Relaxation rate of a kinetically constrained spin chain

In equilibrium the sites of an infinite chain independently hold 0 or 1, with probabilities 2/5 and 3/5. Site i is redrawn at rate 1 in the surroundings 0·00, 0·10, 0·11, 1·10, 1·11 (the dot is site i), and is frozen otherwise. Bound the generator's gap Δ.

All bounds are rounded outwards (lower ones down, upper ones up). The percentage width comes from the printed bounds, as does the percentage after “at least”, which is rounded down.

Minus the generator is H = Σhᵢ, where hᵢ = g(1 − average over site i), and the rate g depends on the context, which is written with a dot for that site. A site with 11 on its right is always mobile, so that string can spread to free any site, and only constants are invariant.

On 2 free sites (in parentheses) between fixed ones, the nonzero blocks of H are
0(00,01,10,11)00: [[6,−3,−3,0], [−2,5,0,−3], [−2,0,2,0], [0,−2,0,2]]/5, characteristic polynomial x(x − 1)(5x² − 10x + 2), eigenvalues 0, (5 − √15)/5, 1, (5 + √15)/5
0(00,10)01 (and 2 more with this spectrum): [[3,−3], [−2,2]]/5, eigenvalues 0, 1
0(00,01,10,11)10 (and 3 more with this spectrum): [[3,−3,0,0], [−2,5,0,−3], [0,0,3,−3], [0,−2,−2,4]]/5, characteristic polynomial x(x − 1)(5x² − 10x + 3), eigenvalues 0, (5 − √10)/5, 1, (5 + √10)/5
1(00,01,11)00: [[3,−3,0], [−2,5,−3], [0,−2,2]]/5, characteristic polynomial x(25x² − 50x + 19), eigenvalues 0, (5 − √6)/5, (5 + √6)/5

On 3 free sites, the slowest blocks of H are
0(000,001,010,011,100,101,110,111)00: [[9,−3,−3,0,−3,0,0,0], [−2,5,0,−3,0,0,0,0], [−2,0,5,0,0,0,−3,0], [0,−2,0,5,0,0,0,−3], [−2,0,0,0,5,−3,0,0], [0,0,0,0,−2,5,0,−3], [0,0,−2,0,0,0,2,0], [0,0,0,−2,0,−2,0,4]]/5, characteristic polynomial x(25x² − 50x + 19)(625x⁵ − 3750x⁴ + 8000x³ − 7270x² + 2559x − 200), eigenvalues 0, 0.107, (5 − √6)/5, 0.625, 1.18, …
1(000,001,010,011,100,101,110,111)00: [[6,−3,−3,0,0,0,0,0], [−2,5,0,−3,0,0,0,0], [−2,0,5,0,0,0,−3,0], [0,−2,0,5,0,0,0,−3], [0,0,0,0,3,−3,0,0], [0,0,0,0,−2,5,0,−3], [0,0,−2,0,0,0,2,0], [0,0,0,−2,0,−2,0,4]]/5, characteristic polynomial x(x − 1)(625x⁶ − 3750x⁵ + 8450x⁴ − 8800x³ + 4197x² − 794x + 36), eigenvalues 0, 0.0646, 0.320, 0.623, 1, …

A short certificate, checked exactly, is M = 0.25{h₁,h₂} + 0.31{h₂,h₃} + 0.3{h₃,h₄} + 0.14{h₄,h₅} + 0.25{h₁,h₃} + 0.4{h₂,h₄} + 0.35{h₃,h₅} + 0.6{h₁,h₄} + 0.4{h₂,h₅} + {h₁,h₅} + ΣᵢΣ_P aᵢ(P) Pᵢ ≥ 0, where h = ΣP, with one projector P for each context:
context | a₁, a₂, a₃, a₄, a₅ | 1 − Σa
0·00 | 0.05, 0.2, 0.33, 0.23, 0.07 | 0.12
0·10 | 0, 0.25, 0.33, 0.23, 0.07 | 0.12
0·11 | 0.1, 0.25, 0.3, 0.17, 0.06 | 0.12
1·10 | 0.1, 0.3, 0.25, 0.15, 0.08 | 0.12
1·11 | 0.2, 0.28, 0.2, 0.15, 0.05 | 0.12
The anticommutators have total weight 1 at each distance up to 4, as in H², and farther terms commute and have products ≥ 0. So the translates of M add up to at most H² − 0.12H, and Δ ≥ 0.12.

Upper bounds. A test function Σₓe^(ikx)uₓ gives Δ ≤ f/S, its Dirichlet form over its variance, per site. Below, [w] is 1 where the string w occurs and 0 elsewhere. For u = [10] at k = π, f sums probability × rate × |change|² over one direction of each move that contributes: 0(1→0)00 24/625 × 2/5 × 1; 1(1→0)1 27/125 × 2/5 × 1. S is the Fourier sum of the covariances at all distances, and both come from unrounded values. The best few distinct bounds from each length of string, with k the best multiple of π/2 or π/3 for each u:
u | mean | covariance at distance 0, 1, … | k | S | f | Δ ≤
[0] | 2/5 | 6/25 | 0 | 6/25 | 498/3125 | 83/125
[00] | 4/25 | 84/625, 24/625 | 0 | 132/625 | 372/3125 | 31/55
[10] | 6/25 | 114/625, −36/625 | π | 186/625 | 318/3125 | 53/155
[100] | 12/125 | 0.0868, −144/15625, −144/15625 | π | 0.086784 | 636/15625 | 53/113
[110] | 18/125 | 0.123, −324/15625, −324/15625 | π | 1926/15625 | 1062/15625 | 59/107
[1000] | 24/625 | 0.0369, −0.00147, −0.00147, −0.00147 | π | 15576/390625 | 11112/390625 | 463/649
[10001] | 72/3125 | 0.0225, −0.000531, −0.000531, −0.000531, … | π | 0.0243 | 0.0252 | 1.04
[100010] | 144/15625 | 0.00913, −0.0000849, −0.0000849, −0.0000849, … | π | 0.0100 | 0.0121 | 1.21
Optimizing u on 2, 3, 7, 9 sites (2, 4, 64, 256 parameters, 0.4 s) gives Δ ≤ 0.315, 0.240, 0.21209, 0.21207 at k = π.

Lower bounds. Let εₘ be the least nonzero level of m consecutive terms with the worst fixed boundary. Terms more than 2 apart commute, so their products are ≥ 0, and ‖h‖ ≤ 1. Squaring the block and adding its translates, as Knabe did, then gives Δ ≥ (mεₘ − 2²)/(m − 2), which no length below makes positive. More flexibly, a semidefinite program makes Σᵢⱼhᵢhⱼ/(m − |i − j|) − γΣhᵢ/m + Y⊗1 − 1⊗Y ≥ 0 on the block, where Y acts on the excited states of m − 1 terms, within each class of strings that they connect. Over all translates Y cancels and only distant products are missing, so H² ≥ γH and Δ ≥ γ.
m | largest matrix | εₘ ≥ | that boundary | unknowns in Y | γ | seconds
3 | 8 | 0.0645 | 1…00 | 36 | fails (≈ −0.071) | 0.03
4 | 16 | 0.0645 | 1…01 | 189 | 0.188 | 0.08
5 | 32 | 0.0822 | 1…01 | 832 | 0.2100 | 0.4
6 | 64 | 0.0847 | 1…01 | 3456 | 0.21180 | 11
7 | 128 | 0.0852 | 1…01 | – | not run | 0.07
8 | 256 | 0.0852 | 1…01 | – | not run | 0.2

What mattered at m = 5. Each version of that inequality is limited by a worst block state (uncertified), whose products at distance 0, 1, … add up to about the best γ, in units of its energy. With Y = 0 it has 2, 25, 50, 23, ≈0% of its energy on successive terms, whereas Y forces equal shares.
version | % of its energy in the leading contexts | products by distance | γ
Y = 0 | 0·00: 64, 0·10: 25, 1·11: 7, 1·10: 3, the rest: 1 | 1.000, −1.184, 0.050, 0.011, ≈0 | none
no products beyond distance 2 | 1·11: 32, 0·11: 23, 0·00: 20, 0·10: 19, the rest: 6 | 1.000, −0.872, −0.009 | 0.119
full | 1·11: 44, 0·00: 18, 0·10: 17, 0·11: 14, the rest: 7 | 1.000, −0.905, 0.058, 0.051, 0.007 | 0.2100

So 0.21180 ≤ Δ ≤ 0.21207, a width of 0.13% of the upper bound. The level ε₈ ≤ 0.0853, with ≈0, <1, <1, 3, 26, 49, 22, ≈0% of its energy on successive terms, lies at least 59% below Δ: the ends put it inside the bulk gap.